# Anderson's bound from overlapping clusters, with boundary terms: one Ar–Ar σ bond and three lone pairs of Ar₂²⁺ at 2.35 Å

Ar₂²⁺, with its nuclei 2.35 Å apart along z. We keep 8 electrons in 5 atom-centred combinations of RHF/cc-pVDZ orbitals, and freeze the other 26. They are 1 = px(Ar1), 2 = px(Ar2), 3 = py(Ar2), 4 = p(Ar1→Ar2), 5 = p(Ar2→Ar1). Only the Coulomb integrals (pp|qq) and the larger exchange integrals (pq|pq) are kept, and the mean field of the others is included in h. Off-diagonal elements of h that are smaller than 40 millihartree are dropped.

H = Σ h_pq E_pq + ½ Σ (pq|rs) (E_pq E_rs − δ_qr E_ps), where E_pq = a†_p↑ a_q↑ + a†_p↓ a_q↓. It is defined by these rounded integrals, in units of 10 millihartree, with h_pq = h_qp and (pq|rs) = (qp|rs) = (rs|pq). Any others are zero.
h11 = −352, h22 = −418, h33 = −417, h44 = −366, h55 = −426, h45 = −10
(11|11) = 63, (11|22) = 22, (11|33) = 21, (11|44) = 55, (11|55) = 24, (22|22) = 63, (22|33) = 56, (22|44) = 24, (22|55) = 55, (33|33) = 63, (33|44) = 24, (33|55) = 55, (44|44) = 62, (44|55) = 27, (55|55) = 62
(14|14) = 4, (23|23) = 4, (25|25) = 4, (35|35) = 4

Proved bounds are rounded outwards, and the gaps between them come from the printed numbers. Means, estimates and other approximate numbers below are rounded one at a time, so a list of them can miss its exact total in the last digit, and one that shows as zero may just be small. The bounds and gains that are used to compare choices come from unrounded coefficients, so a proof with rounded ones can differ from them. Choices that are combined are tuned again together, so their gains do not simply add.

The aim is to bound the lowest energy E of 8 electrons from below. If H is a sum of terms H_c on small clusters, and each has the lowest level e_c, then every H_c − e_c is a sum of squares, and E ≥ Σ e_c. Let z1 = E_11 − 1 be the excess of electrons in orbital 1, S1 its spin, T12 = E_12 + E_21 a hop and P12 = (E_12² + E_21²)/2 a pair hop, and so on.

## A trial state

For an upper bound use a Gutzwiller state ψ. Start from the determinant with these molecular orbitals, given as unnormalized combinations of orbitals 1 to 5:
two electrons in each of (1, 0, 0, 0, 0), (0, 1, 0, 0, 0), (0, 0, 1, 0, 0) and (0, 0, 0, 1, 1)
Expand it in occupations of the original orbitals, and multiply each term by g_p for every doubly occupied p, with g = (1, 1, 1, 0.5, 0.5).
Summing exactly over its determinants gives ⟨z⟩ ≈ (1.00, 1.00, 1.00, 0.00, 0.00) and E ≤ −2109.00.

## Making H short-ranged

Choose a few clusters so that every hop and exchange integral lies in one, preferring those whose couplings are strong and share an orbital: A = {1, 4, 5}, B = {2, 3, 5}, C = {2, 4, 5} and D = {3, 4, 5}. We allow at most four clusters of three orbitals, and stop sooner if an extra one would add little in that respect.
In terms of the z, H has the constant −1624, the linear terms −200.5 z1 − 233.5 z2 − 233.5 z3 − 207 z4 − 238 z5, and the repulsion ½ Σ J_pq z_p z_q, with J_pq = (pp|qq) − ½ (pq|pq) for p ≠ q and J_pp = (pp|pp). An exchange integral also contributes (pq|pq)(P_pq − 2 S_p·S_q). The repulsion reaches beyond the clusters, so split it into a part that fits inside them and a long-ranged part W(z) that is a sum of squares when the charges add up to zero. The more is kept inside, the less is lost with W. Tuned numerically for clusters that share each term equally, and rounded, the part inside is
1.1 z1² + 4.4 z2² + 3.2 z3² + 7.6 z4² + 7.5 z5² + 0.3 z1 z4 − 1.3 z1 z5 − 1.3 z2 z3 − 1.8 z2 z4 + 2.9 z2 z5 − 1.1 z3 z4 + 1.9 z3 z5 − 0.9 z4 z5
Exact elimination shows that the rest, W, is nonnegative for charges that add up to zero. So W(z − m) ≥ 0 for m = (1, 1, 1, 0, 0), which is near ⟨z⟩ and has the same sum as z. Dropping that square leaves W(z) − W(z − m), which has at most a constant and terms that are linear in z. Since Σ z = 3, we can also take a tuned chemical potential μ = −94.4 from every linear term and put it in the constant, which matters because the number of electrons in a cluster is not fixed. Then
H ≥ −2091.3 − 2.3 z1 − 7.6 z2 − 6.2 z3 − 9 z4 − 17.1 z5 + 1.1 z1² + 4.4 z2² + 3.2 z3² + 7.6 z4² + 7.5 z5² + 0.3 z1 z4 − 1.3 z1 z5 − 1.3 z2 z3 − 1.8 z2 z4 + 2.9 z2 z5 − 1.1 z3 z4 + 1.9 z3 z5 − 0.9 z4 z5 − 8 S1·S4 + 4 P14 − 8 S2·S3 + 4 P23 − 8 S2·S5 + 4 P25 − 8 S3·S5 + 4 P35 − 10 T45

## Equal shares

Divide each term about equally among the clusters that contain it:
HA = −2.3 z1 − 3 z4 − 4.3 z5 + 1.1 z1² + 2.5 z4² + 1.9 z5² + 0.3 z1 z4 − 8 S1·S4 + 4 P14 − 1.3 z1 z5 − 0.3 z4 z5 − 3.3 T45
HB = −3.8 z2 − 3.1 z3 − 4.3 z5 + 2.2 z2² + 1.6 z3² + 1.9 z5² − 1.3 z2 z3 − 8 S2·S3 + 4 P23 + 1.4 z2 z5 − 4 S2·S5 + 2 P25 + 0.9 z3 z5 − 4 S3·S5 + 2 P35
HC = −3.8 z2 − 3 z4 − 4.3 z5 + 2.2 z2² + 2.5 z4² + 1.9 z5² − 1.8 z2 z4 + 1.5 z2 z5 − 4 S2·S5 + 2 P25 − 0.3 z4 z5 − 3.3 T45
HD = −3.1 z3 − 3 z4 − 4.2 z5 + 1.6 z3² + 2.6 z4² + 1.8 z5² − 1.1 z3 z4 + z3 z5 − 4 S3·S5 + 2 P35 − 0.3 z4 z5 − 3.4 T45

| cluster | lowest level, rounded down, with its three best numbers of electrons |
| --- | --- |
| A | −5.57 with 3 (doublet); −6.85 with 4 (singlet); −6.89 with 5 (doublet) |
| B | −4.4 with 4 (triplet); −4.4 with 5 (doublet); −4.5 with 6 (singlet) |
| C | −6.51 with 4 (singlet); −6.58 with 5 (doublet); −5.1 with 6 (singlet) |
| D | −5.18 with 3 (doublet); −6.48 with 4 (singlet); −6.36 with 5 (doublet) |

So E ≥ −2091.3 − 6.89 − 4.5 − 6.58 − 6.48 = −2115.75.

## Where the clusters disagree

The bound can be low because we dropped a square, or because the separate ground states of the clusters fail to fit together into one state of all the electrons. To fit, they must at least agree about the orbitals that they share. We compare seven types of operator on those orbitals: charges, squared charges, products of charges, hops, spin couplings, pair hops and hops times charges, by which we mean (z_p + z_q) T_pq. Here are the means in those ground states, for up to three operators of each type, on which they differ most.

| operator | in each cluster | in ψ |
| --- | --- | --- |
| z3 | 1.00 in B, 0.97 in D | 1.00 |
| z4 | 0.27 in A, 0.60 in C, 0.10 in D | 0.00 |
| z5 | 0.73 in A, 1.00 in B, 0.40 in C, −0.07 in D | 0.00 |
| z4² | 0.27 in A, 0.60 in C, 0.36 in D | 0.20 |
| z5² | 0.73 in A, 1.00 in B, 0.40 in C, 0.36 in D | 0.20 |
| z2 z5 | 1.00 in B, 0.40 in C | 0.00 |
| z3 z5 | 1.00 in B, −0.10 in D | 0.00 |
| P35 | 0.00 in B, −0.11 in D | 0.00 |
| z4 z5 | 0.00 in A, 0.00 in C, −0.33 in D | −0.20 |
| T45 | 0.88 in A, 0.98 in C, 1.87 in D | 1.60 |
| S4·S5 | 0.00 in A, 0.00 in C, −0.48 in D | −0.60 |
| P45 | 0.00 in A, 0.00 in C, 0.34 in D | 0.20 |
| (z4 + z5) T45 | 0.88 in A, 0.98 in C, 0.00 in D | 0.00 |

Adding x times an operator to one cluster and taking it from another leaves the sum unchanged. To first order it raises the bound by x times the difference of the means, so it should be added where its mean is larger. But that holds only until another level of a cluster becomes its lowest, which can be almost at once, as tuning μ tends to leave two levels nearly tied. So the means are only a guide. Even operators that aren't in H can be moved.

Here is the bound when some types of operator may be moved in the best way, with μ and the split of the repulsion tuned again each time (computed, not proved). With exactly equal shares it is about −2115.43, and all the types together would give about −2109.17. To find which of them matter, add them one at a time, best first. Stop at four, or once all the rest would gain less than 1 millihartree or 8% of the remaining gap to the upper bound. Besides rounding, two things can make a proof fall short of these bounds: its tuning favours small coefficients, and leaves W a safety margin.

Alone: charges, −2109.71; squared charges, −2114.36; products of charges, −2115.40; hops, −2115.26; spin couplings, −2115.25; pair hops, −2115.19; hops times charges, −2115.40. Take the charges.

Adding next: squared charges, −2109.18; products of charges, −2109.69; hops, −2109.70; spin couplings, −2109.69; pair hops, −2109.68; hops times charges, −2109.70. Take the squared charges.

## A second bound

Tuned again for that choice, and rounded, the part inside is
24.5 z1² + 15.9 z2² + 16.4 z3² + 15.3 z4² + 8.7 z5² + 30.4 z1 z4 − 5.1 z1 z5 + 23.5 z2 z3 − 7 z2 z4 + 15.4 z2 z5 − 6.1 z3 z4 + 16.3 z3 z5 − 10.9 z4 z5
Exact elimination shows that the new W is also nonnegative for charges that add up to zero. With the same m, and μ = −98.5,
H ≥ −2030.7 − 45 z1 − 51.3 z2 − 53.3 z3 − 24.8 z4 − 36.1 z5 + 24.5 z1² + 15.9 z2² + 16.4 z3² + 15.3 z4² + 8.7 z5² + 30.4 z1 z4 − 5.1 z1 z5 + 23.5 z2 z3 − 7 z2 z4 + 15.4 z2 z5 − 6.1 z3 z4 + 16.3 z3 z5 − 10.9 z4 z5 − 8 S1·S4 + 4 P14 − 8 S2·S3 + 4 P23 − 8 S2·S5 + 4 P25 − 8 S3·S5 + 4 P35 − 10 T45

Letting the charges and squared charges move, and rounding, gives
HA = −45 z1 − 31 z4 + 3.1 z5 + 24.5 z1² + 8 z4² − 0.1 z5² + 30.4 z1 z4 − 8 S1·S4 + 4 P14 − 5.1 z1 z5 − 3.6 z4 z5 − 3.3 T45
HB = −38.6 z2 − 39.3 z3 − 15.8 z5 + 7.9 z2² + 8.2 z3² + 0.5 z5² + 23.5 z2 z3 − 8 S2·S3 + 4 P23 + 7.7 z2 z5 − 4 S2·S5 + 2 P25 + 8.2 z3 z5 − 4 S3·S5 + 2 P35
HC = −12.7 z2 + 3.6 z4 − 11.5 z5 + 8 z2² + 3.3 z4² + 4.4 z5² − 7 z2 z4 + 7.7 z2 z5 − 4 S2·S5 + 2 P25 − 3.6 z4 z5 − 3.3 T45
HD = −14 z3 + 2.6 z4 − 11.9 z5 + 8.2 z3² + 4 z4² + 3.9 z5² − 6.1 z3 z4 + 8.1 z3 z5 − 4 S3·S5 + 2 P35 − 3.7 z4 z5 − 3.4 T45

| cluster | lowest level, rounded down, with its three best numbers of electrons |
| --- | --- |
| A | −23.56 with 3 (doublet); −23.57 with 4 (singlet); −23.64 with 5 (doublet) |
| B | −38.31 with 4 (singlet); −38.3 with 5 (doublet); −37.7 with 6 (singlet) |
| C | −7.89 with 4 (triplet); −7.77 with 5 (doublet); −7.8 with 6 (singlet) |
| D | −8.96 with 4 (singlet); −8.91 with 5 (doublet); −8.9 with 6 (singlet) |

So E ≥ −2030.7 − 23.64 − 38.31 − 7.89 − 8.96 = −2109.5.

The lower bound is at most 0.50 below the upper bound. Evaluating each nonnegative part in ψ shows where that slack lies.

| part | slack |
| --- | --- |
| the dropped square W(z − m) | 0.02 |
| cluster A, above its lowest level | 0.16 |
| cluster B, above its lowest level | 0.11 |
| cluster C, above its lowest level | 0.17 |
| cluster D, above its lowest level | 0.04 |

## Result

So −2109.50 ≤ E ≤ −2109.00 is proved for this Hamiltonian. The window is 0.50 wide (about 5.0 millihartree). Diagonalizing in floating point gives E ≈ −2109.17, which isn't part of the proof.

# The same method for one Ar–Ar σ bond and three lone pairs of Ar₂²⁺ at 2.80 Å

Ar₂²⁺, with its nuclei 2.80 Å apart along z. We keep 8 electrons in 5 atom-centred combinations of RHF/cc-pVDZ orbitals, and freeze the other 26. They are 1 = px(Ar1), 2 = px(Ar2), 3 = py(Ar2), 4 = p(Ar1→Ar2), 5 = p(Ar2→Ar1). Off-diagonal elements of h that are smaller than 40 millihartree are dropped.

H = Σ h_pq E_pq + ½ Σ (pq|rs) (E_pq E_rs − δ_qr E_ps), where E_pq = a†_p↑ a_q↑ + a†_p↓ a_q↓. It is defined by these rounded integrals, in units of 10 millihartree, with h_pq = h_qp and (pq|rs) = (qp|rs) = (rs|pq). Any others are zero.
h11 = −331, h22 = −403, h33 = −403, h44 = −338, h55 = −404, h45 = −4
(11|11) = 63, (11|22) = 18, (11|33) = 18, (11|44) = 55, (11|55) = 20, (22|22) = 63, (22|33) = 56, (22|44) = 20, (22|55) = 55, (33|33) = 63, (33|44) = 20, (33|55) = 55, (44|44) = 60, (44|55) = 22, (55|55) = 60
(14|14) = 3, (23|23) = 4, (25|25) = 3, (35|35) = 3

The aim is to bound the lowest energy E of 8 electrons from below.

## A trial state

For an upper bound use a Gutzwiller state ψ. Start from the determinant with these molecular orbitals, given as unnormalized combinations of orbitals 1 to 5:
two electrons in each of (1, 0, 0, 0, 0), (0, 1, 0, 0, 0), (0, 0, 1, 0, 0) and (0, 0, 0, 1, 1)
Expand it in occupations of the original orbitals, and multiply each term by g_p for every doubly occupied p, with g = (1, 1, 1, 0.2, 0.2).
Summing exactly over its determinants gives ⟨z⟩ ≈ (1.00, 1.00, 1.00, 0.00, 0.00) and E ≤ −2005.61.

## Making H short-ranged

Choose a few clusters so that every hop and exchange integral lies in one, preferring those whose couplings are strong and share an orbital: A = {1, 4, 5}, B = {2, 3, 5}, C = {2, 4, 5} and D = {3, 4, 5}. We allow at most four clusters of three orbitals, and stop sooner if an extra one would add little in that respect.
In terms of the z, H has the constant −1546.5, the linear terms −190 z1 − 226 z2 − 226 z3 − 192.5 z4 − 225 z5, and the repulsion ½ Σ J_pq z_p z_q, with J_pq = (pp|qq) − ½ (pq|pq) for p ≠ q and J_pp = (pp|pp). An exchange integral also contributes (pq|pq)(P_pq − 2 S_p·S_q). The repulsion reaches beyond the clusters, so split it into a part that fits inside them and a long-ranged part W(z) that is a sum of squares when the charges add up to zero. Tuned numerically for clusters that share each term equally, and rounded, the part inside is
2.5 z1² + 4.2 z2² + 4.2 z3² + 6.8 z4² + 6.3 z5² + 1.8 z1 z4 + 0.4 z1 z5 − 0.6 z2 z3 + 0.7 z2 z4 + 2.8 z2 z5 + 0.7 z3 z4 + 2.8 z3 z5 + 1.6 z4 z5
Exact elimination shows that the rest, W, is nonnegative for charges that add up to zero. So W(z − m) ≥ 0 for m = (1, 1, 1, 0, 0), which is near ⟨z⟩ and has the same sum as z. Dropping that square leaves W(z) − W(z − m), which has at most a constant and terms that are linear in z. Since Σ z = 3, we can also take a tuned chemical potential μ = −91.6 from every linear term and put it in the constant, which matters because the number of electrons in a cluster is not fixed. Then
H ≥ −1995.5 − 4.4 z1 − 7.2 z2 − 7.2 z3 − 10.6 z4 − 12.4 z5 + 2.5 z1² + 4.2 z2² + 4.2 z3² + 6.8 z4² + 6.3 z5² + 1.8 z1 z4 + 0.4 z1 z5 − 0.6 z2 z3 + 0.7 z2 z4 + 2.8 z2 z5 + 0.7 z3 z4 + 2.8 z3 z5 + 1.6 z4 z5 − 6 S1·S4 + 3 P14 − 8 S2·S3 + 4 P23 − 6 S2·S5 + 3 P25 − 6 S3·S5 + 3 P35 − 4 T45

## Equal shares

Divide each term about equally among the clusters that contain it:
HA = −4.4 z1 − 3.5 z4 − 3.1 z5 + 2.5 z1² + 2.3 z4² + 1.6 z5² + 1.8 z1 z4 − 6 S1·S4 + 3 P14 + 0.4 z1 z5 + 0.5 z4 z5 − 1.3 T45
HB = −3.6 z2 − 3.6 z3 − 3.1 z5 + 2.1 z2² + 2.1 z3² + 1.6 z5² − 0.6 z2 z3 − 8 S2·S3 + 4 P23 + 1.4 z2 z5 − 3 S2·S5 + 1.5 P25 + 1.4 z3 z5 − 3 S3·S5 + 1.5 P35
HC = −3.6 z2 − 3.5 z4 − 3.1 z5 + 2.1 z2² + 2.3 z4² + 1.6 z5² + 0.7 z2 z4 + 1.4 z2 z5 − 3 S2·S5 + 1.5 P25 + 0.5 z4 z5 − 1.3 T45
HD = −3.6 z3 − 3.6 z4 − 3.1 z5 + 2.1 z3² + 2.2 z4² + 1.5 z5² + 0.7 z3 z4 + 1.4 z3 z5 − 3 S3·S5 + 1.5 P35 + 0.6 z4 z5 − 1.4 T45

| cluster | lowest level, rounded down, with its three best numbers of electrons |
| --- | --- |
| A | −2.42 with 3 (doublet); −3.69 with 4 (singlet); −3.71 with 5 (doublet) |
| B | −3.5 with 3 (quartet); −3.5 with 4 (triplet); −3.6 with 5 (doublet) |
| C | −1.82 with 3 (doublet); −3.07 with 4 (singlet); −3.12 with 5 (doublet) |
| D | −2.03 with 3 (doublet); −3.35 with 4 (singlet); −3.38 with 5 (doublet) |

So E ≥ −1995.5 − 3.71 − 3.6 − 3.12 − 3.38 = −2009.31.

## Where the clusters disagree

The bound can be low because we dropped a square, or because the separate ground states of the clusters fail to fit together into one state of all the electrons. Here are the means in those ground states, for up to three operators of each type, on which they differ most.

| operator | in each cluster | in ψ |
| --- | --- | --- |
| z4 | 0.23 in A, 0.58 in C, 0.59 in D | 0.00 |
| z5 | 0.77 in A, 0.00 in B, 0.42 in C, 0.41 in D | 0.00 |
| z4² | 0.23 in A, 0.58 in C, 0.59 in D | 0.04 |
| z5² | 0.77 in A, 0.00 in B, 0.42 in C, 0.41 in D | 0.04 |
| z2 z5 | 0.00 in B, 0.42 in C | 0.00 |
| z3 z5 | 0.00 in B, 0.41 in D | 0.00 |
| T45 | 0.84 in A, 0.99 in C, 0.98 in D | 0.77 |
| (z4 + z5) T45 | 0.84 in A, 0.99 in C, 0.98 in D | 0.00 |

Here is the bound when some types of operator may be moved in the best way, with μ and the split of the repulsion tuned again each time (computed, not proved). With exactly equal shares it is about −2009.12, and all the types together would give about −2005.63.

Alone: charges, −2005.84; squared charges, −2008.52; products of charges, −2009.12; hops, −2009.10; spin couplings, −2009.02; pair hops, −2008.97; hops times charges, −2009.12. Take the charges.

Adding next: squared charges, −2005.63; products of charges, −2005.84; hops, −2005.84; spin couplings, −2005.84; pair hops, −2005.83; hops times charges, −2005.83. Take the squared charges.

## A second bound

Tuned again for that choice, and rounded, the part inside is
28.6 z1² + 16.3 z2² + 16.3 z3² + 20.4 z4² + 10 z5² + 41.1 z1 z4 − 2.8 z1 z5 + 23.7 z2 z3 − 4.7 z2 z4 + 18.4 z2 z5 − 4.7 z3 z4 + 18.4 z3 z5 − 7.5 z4 z5
Exact elimination shows that the new W is also nonnegative for charges that add up to zero. With the same m, and μ = −92.7,
H ≥ −1924.2 − 55.5 z1 − 54.6 z2 − 54.6 z3 − 38 z4 − 39.3 z5 + 28.6 z1² + 16.3 z2² + 16.3 z3² + 20.4 z4² + 10 z5² + 41.1 z1 z4 − 2.8 z1 z5 + 23.7 z2 z3 − 4.7 z2 z4 + 18.4 z2 z5 − 4.7 z3 z4 + 18.4 z3 z5 − 7.5 z4 z5 − 6 S1·S4 + 3 P14 − 8 S2·S3 + 4 P23 − 6 S2·S5 + 3 P25 − 6 S3·S5 + 3 P35 − 4 T45

Letting the charges and squared charges move, and rounding, gives
HA = −55.5 z1 − 38.8 z4 + 2.4 z5 + 28.6 z1² + 11.4 z4² + 41.1 z1 z4 − 6 S1·S4 + 3 P14 − 2.8 z1 z5 − 2.5 z4 z5 − 1.3 T45
HB = −39.4 z2 − 39.4 z3 − 17.7 z5 + 8.1 z2² + 8.1 z3² + 0.9 z5² + 23.7 z2 z3 − 8 S2·S3 + 4 P23 + 9.2 z2 z5 − 3 S2·S5 + 1.5 P25 + 9.2 z3 z5 − 3 S3·S5 + 1.5 P35
HC = −15.2 z2 + 0.4 z4 − 12 z5 + 8.2 z2² + 4.5 z4² + 4.5 z5² − 4.7 z2 z4 + 9.2 z2 z5 − 3 S2·S5 + 1.5 P25 − 2.5 z4 z5 − 1.3 T45
HD = −15.2 z3 + 0.4 z4 − 12 z5 + 8.2 z3² + 4.5 z4² + 4.6 z5² − 4.7 z3 z4 + 9.2 z3 z5 − 3 S3·S5 + 1.5 P35 − 2.5 z4 z5 − 1.4 T45

| cluster | lowest level, rounded down, with its three best numbers of electrons |
| --- | --- |
| A | −27.43 with 3 (doublet); −27.46 with 4 (triplet); −27.5 with 5 (doublet) |
| B | −38.95 with 4 (singlet); −38.9 with 5 (doublet); −37.3 with 6 (singlet) |
| C | −7.65 with 4 (triplet); −7.56 with 5 (doublet); −7.6 with 6 (singlet) |
| D | −7.66 with 4 (singlet); −7.62 with 5 (doublet); −7.5 with 6 (singlet) |

So E ≥ −1924.2 − 27.5 − 38.95 − 7.65 − 7.66 = −2005.96.

The lower bound is at most 0.35 below the upper bound.

| part | slack |
| --- | --- |
| the dropped square W(z − m) | 0.00 |
| cluster A, above its lowest level | 0.13 |
| cluster B, above its lowest level | 0.08 |
| cluster C, above its lowest level | 0.09 |
| cluster D, above its lowest level | 0.03 |
| rounding of the total and of the rows above | 0.02 |

## Result

So −2005.96 ≤ E ≤ −2005.61 is proved for this Hamiltonian. The window is 0.35 wide (about 3.5 millihartree). Diagonalizing in floating point gives E ≈ −2005.63, which isn't part of the proof.

# The same method for 4 electrons in 5 orbitals of ZnFH

ZnFH, bent to 120°. It lies in the xy plane. Bond lengths in Å: Zn–H 1.58. We keep 4 electrons in 5 atom-centred combinations of RHF/def2-SVP orbitals, and freeze the other 36. They are 1 = p(F), 2 = sp(Zn→H), 3 = s(H), 4 = sp(Zn), 5 = pz(Zn). Only the Coulomb integrals (pp|qq) and the larger exchange integrals (pq|pq) are kept, and the mean field of the others is included in h. Off-diagonal elements of h that are smaller than 40 millihartree are dropped.

H = Σ h_pq E_pq + ½ Σ (pq|rs) (E_pq E_rs − δ_qr E_ps), where E_pq = a†_p↑ a_q↑ + a†_p↓ a_q↓. It is defined by these rounded integrals, in units of 5 millihartree, with h_pq = h_qp and (pq|rs) = (qp|rs) = (rs|pq). Any others are zero.
h11 = −363, h22 = −196, h33 = −247, h44 = −173, h55 = −183, h12 = 9, h14 = −13, h23 = −55, h24 = −28, h34 = 25
(11|11) = 179, (11|22) = 45, (11|33) = 37, (11|44) = 50, (11|55) = 55, (22|22) = 78, (22|33) = 76, (22|44) = 62, (22|55) = 66, (33|33) = 172, (33|44) = 51, (33|55) = 54, (44|44) = 72, (44|55) = 62, (55|55) = 72
(24|24) = 9, (25|25) = 12, (45|45) = 5

The aim is to bound the lowest energy E of 4 electrons from below.

## A trial state

For an upper bound use a Gutzwiller state ψ. Start from the determinant with these molecular orbitals, given as unnormalized combinations of orbitals 1 to 5:
two electrons in each of (10, 0, 0, 1, 0) and (0, 7, 10, 0, 0)
Expand it in occupations of the original orbitals, and multiply each term by g_p for every doubly occupied p, with g = (0.8, 1, 0.65, 0.75, 1).
Summing exactly over its determinants gives ⟨z⟩ ≈ (0.97, −0.11, 0.11, −0.97, −1.00) and E ≤ −843.01.

## Making H short-ranged

Choose a few clusters so that every hop and exchange integral lies in one, preferring those whose couplings are strong and share an orbital: A = {1, 2, 4}, B = {2, 3, 4}, C = {2, 3, 5} and D = {2, 4, 5}. We allow at most four clusters of three orbitals, and stop sooner if an extra one would add little in that respect.
In terms of the z, H has the constant −617, the linear terms −86.5 z1 + 81.5 z2 + 57 z3 + 81 z4 + 81.5 z5, and the repulsion ½ Σ J_pq z_p z_q, with J_pq = (pp|qq) − ½ (pq|pq) for p ≠ q and J_pp = (pp|pp). An exchange integral also contributes (pq|pq)(P_pq − 2 S_p·S_q). The repulsion reaches beyond the clusters, so split it into a part that fits inside them and a long-ranged part W(z) that is a sum of squares when the charges add up to zero. Tuned numerically for clusters that share each term equally, and rounded, the part inside is
68.8 z1² + 61.5 z3² + 4.3 z4² − 2.2 z5² − 6.5 z1 z2 + 1.4 z1 z4 + 12.6 z2 z3 − 12.3 z2 z4 + 5.8 z2 z5 − 4.3 z3 z4 + 14.3 z3 z5 + 4.7 z4 z5
Exact elimination shows that the rest, W, is nonnegative for charges that add up to zero. So W(z − m) ≥ 0 for m = (1, −0.1, 0.1, −1, −1), which is near ⟨z⟩ and has the same sum as z. Dropping that square leaves W(z) − W(z − m), which has at most a constant and terms that are linear in z. Since Σ z = −1, we can also take a tuned chemical potential μ = −24.5 from every linear term and put it in the constant, which matters because the number of electrons in a cluster is not fixed. Then
H ≥ −635.751 − 125.65 z1 + 32.04 z2 + 22.06 z3 + 34.45 z4 + 28.35 z5 + 68.8 z1² + 61.5 z3² + 4.3 z4² − 2.2 z5² − 6.5 z1 z2 + 1.4 z1 z4 + 12.6 z2 z3 − 12.3 z2 z4 + 5.8 z2 z5 − 4.3 z3 z4 + 14.3 z3 z5 + 4.7 z4 z5 + 9 T12 − 13 T14 − 55 T23 − 28 T24 − 18 S2·S4 + 9 P24 − 24 S2·S5 + 12 P25 + 25 T34 − 10 S4·S5 + 5 P45

## Equal shares

Divide each term about equally among the clusters that contain it:
HA = −125.65 z1 + 8 z2 + 11.5 z4 + 68.8 z1² + 1.4 z4² − 6.5 z1 z2 + 9 T12 + 1.4 z1 z4 − 13 T14 − 4.1 z2 z4 − 9.3 T24 − 6 S2·S4 + 3 P24
HB = 8 z2 + 11 z3 + 11.5 z4 + 30.8 z3² + 1.4 z4² + 6.3 z2 z3 − 27.5 T23 − 4.1 z2 z4 − 9.3 T24 − 6 S2·S4 + 3 P24 − 4.3 z3 z4 + 25 T34
HC = 8 z2 + 11.06 z3 + 14.2 z5 + 30.7 z3² − 1.1 z5² + 6.3 z2 z3 − 27.5 T23 + 2.9 z2 z5 − 12 S2·S5 + 6 P25 + 14.3 z3 z5
HD = 8.04 z2 + 11.45 z4 + 14.15 z5 + 1.5 z4² − 1.1 z5² − 4.1 z2 z4 − 9.4 T24 − 6 S2·S4 + 3 P24 + 2.9 z2 z5 − 12 S2·S5 + 6 P25 + 4.7 z4 z5 − 10 S4·S5 + 5 P45

| cluster | lowest level, rounded down, with its three best numbers of electrons |
| --- | --- |
| A | −80.32 with 2 (singlet); −80.3 with 3 (doublet); −78.87 with 4 (singlet) |
| B | −61.95 with 2 (singlet); −61.89 with 3 (doublet); −59.37 with 4 (singlet) |
| C | −34.61 with 1 (doublet); −59.91 with 2 (singlet); −44.52 with 3 (doublet) |
| D | −29.74 with 0 (singlet); −29.85 with 1 (doublet); −29.91 with 2 (singlet) |

So E ≥ −635.751 − 80.32 − 61.95 − 59.91 − 29.91 = −867.841.

## Where the clusters disagree

The bound can be low because we dropped a square, or because the separate ground states of the clusters fail to fit together into one state of all the electrons. Here are the means in those ground states, for up to three operators of each type, on which they differ most.

| operator | in each cluster | in ψ |
| --- | --- | --- |
| z2 | −0.98 in A, −0.35 in B, −0.09 in C, −0.05 in D | −0.11 |
| z4 | −0.95 in A, −0.74 in B, −0.25 in D | −0.97 |
| z5 | −1.00 in C, −0.70 in D | −1.00 |
| z2² | 0.98 in A, 0.52 in B, 0.40 in C, 0.59 in D | 0.40 |
| z4² | 0.95 in A, 0.76 in B, 0.59 in D | 0.97 |
| z2 z3 | −0.32 in B, −0.40 in C | −0.40 |
| T23 | 1.66 in B, 1.94 in C | 1.94 |
| S2·S3 | −0.31 in B, −0.45 in C | −0.45 |
| P23 | 0.29 in B, 0.39 in C | 0.39 |
| (z2 + z3) T23 | −0.22 in B, 0.00 in C | 0.00 |
| z2 z4 | 0.92 in A, 0.15 in B, −0.28 in D | 0.11 |
| T24 | −0.07 in A, −0.82 in B, 1.69 in D | 0.00 |
| S2·S4 | 0.00 in A, −0.05 in B, −0.31 in D | 0.00 |
| P24 | 0.00 in A, 0.06 in B, 0.42 in D | 0.00 |
| (z2 + z4) T24 | 0.07 in A, 0.54 in B, 0.00 in D | 0.00 |
| z2 z5 | 0.09 in C, −0.25 in D | 0.11 |
| P25 | −0.02 in C, −0.40 in D | 0.00 |

Here is the bound when some types of operator may be moved in the best way, with μ and the split of the repulsion tuned again each time (computed, not proved). With exactly equal shares it is about −867.59, and all the types together would give about −845.55.

Alone: charges, −861.02; squared charges, −865.10; products of charges, −861.80; hops, −850.67; spin couplings, −865.92; pair hops, −866.82; hops times charges, −858.94. Take the hops.

Adding next: charges, −846.58; squared charges, −848.59; products of charges, −847.73; spin couplings, −849.54; pair hops, −849.67; hops times charges, −848.47. Take the charges.

Adding next: squared charges, −845.82; products of charges, −846.12; spin couplings, −846.02; pair hops, −845.92; hops times charges, −846.16. Take the squared charges.

Adding next: products of charges, −845.75; spin couplings, −845.73; pair hops, −845.79; hops times charges, −845.78. Take the spin couplings.

## A second bound

Tuned again for that choice, and rounded, the part inside is
74.7 z1² + 2 z2² + 63.7 z3² + 15 z4² − 4.3 z5² − 6.6 z1 z2 + 14.3 z1 z4 + 16.8 z2 z3 − 0.4 z2 z4 − 17.2 z2 z5 + 7.8 z3 z4 − 8.5 z3 z5 − 1.7 z4 z5
Exact elimination shows that the new W is also nonnegative for charges that add up to zero. With the same m, and μ = −24.2,
H ≥ −640.881 − 124.86 z1 + 20.72 z2 + 11.04 z3 + 36.23 z4 + 17.43 z5 + 74.7 z1² + 2 z2² + 63.7 z3² + 15 z4² − 4.3 z5² − 6.6 z1 z2 + 14.3 z1 z4 + 16.8 z2 z3 − 0.4 z2 z4 − 17.2 z2 z5 + 7.8 z3 z4 − 8.5 z3 z5 − 1.7 z4 z5 + 9 T12 − 13 T14 − 55 T23 − 28 T24 − 18 S2·S4 + 9 P24 − 24 S2·S5 + 12 P25 + 25 T34 − 10 S4·S5 + 5 P45

Letting the hops, charges, squared charges and spin couplings move, and rounding, gives
HA = −124.86 z1 + 5.2 z2 + 12.1 z4 + 74.7 z1² + 0.1 z2² + 4.5 z4² − 6.6 z1 z2 + 9 T12 + 14.3 z1 z4 − 13 T14 − 0.1 z2 z4 − 0.5 T24 − 6 S2·S4 + 3 P24
HB = 31.8 z2 + 19.3 z3 + 14 z4 + 0.8 z2² + 55.3 z3² − 1.4 z4² + 8.4 z2 z3 − 54.9 T23 + 0.1 S2·S3 − 0.1 z2 z4 − 27.5 T24 − 12 S2·S4 + 3 P24 + 7.8 z3 z4 + 25 T34
HC = −8.1 z2 − 8.26 z3 + 8.1 z5 + 0.5 z2² + 8.4 z3² − 2.1 z5² + 8.4 z2 z3 − 0.1 T23 − 0.1 S2·S3 − 8.6 z2 z5 − 12 S2·S5 + 6 P25 − 8.5 z3 z5
HD = −8.18 z2 + 10.13 z4 + 9.33 z5 + 0.6 z2² + 11.9 z4² − 2.2 z5² − 0.2 z2 z4 + 3 P24 − 8.6 z2 z5 − 12 S2·S5 + 6 P25 − 1.7 z4 z5 − 10 S4·S5 + 5 P45

| cluster | lowest level, rounded down, with its three best numbers of electrons |
| --- | --- |
| A | −77.76 with 2 (singlet); −77.77 with 3 (doublet); −77.78 with 4 (singlet) |
| B | −105.45 with 2 (singlet); −105.39 with 3 (doublet); −105.34 with 4 (singlet) |
| C | −10.27 with 2 (singlet); −10.28 with 3 (doublet); −10.21 with 5 (doublet) |
| D | −11.48 with 0 (singlet); −11.53 with 2 (singlet); −11.51 with 3 (doublet) |

So E ≥ −640.881 − 77.78 − 105.45 − 10.28 − 11.53 = −845.921.

The lower bound is at most 2.92 below the upper bound.

| part | slack |
| --- | --- |
| the dropped square W(z − m) | 0.04 |
| cluster A, above its lowest level | 1.73 |
| cluster B, above its lowest level | 0.79 |
| cluster C, above its lowest level | 0.10 |
| cluster D, above its lowest level | 0.24 |
| rounding of the total and of the rows above | 0.02 |

## Result

So, rounding outwards, −845.93 ≤ E ≤ −843.01 is proved for this Hamiltonian. The window is 2.92 wide (about 15 millihartree). Diagonalizing in floating point gives E ≈ −843.60, which isn't part of the proof.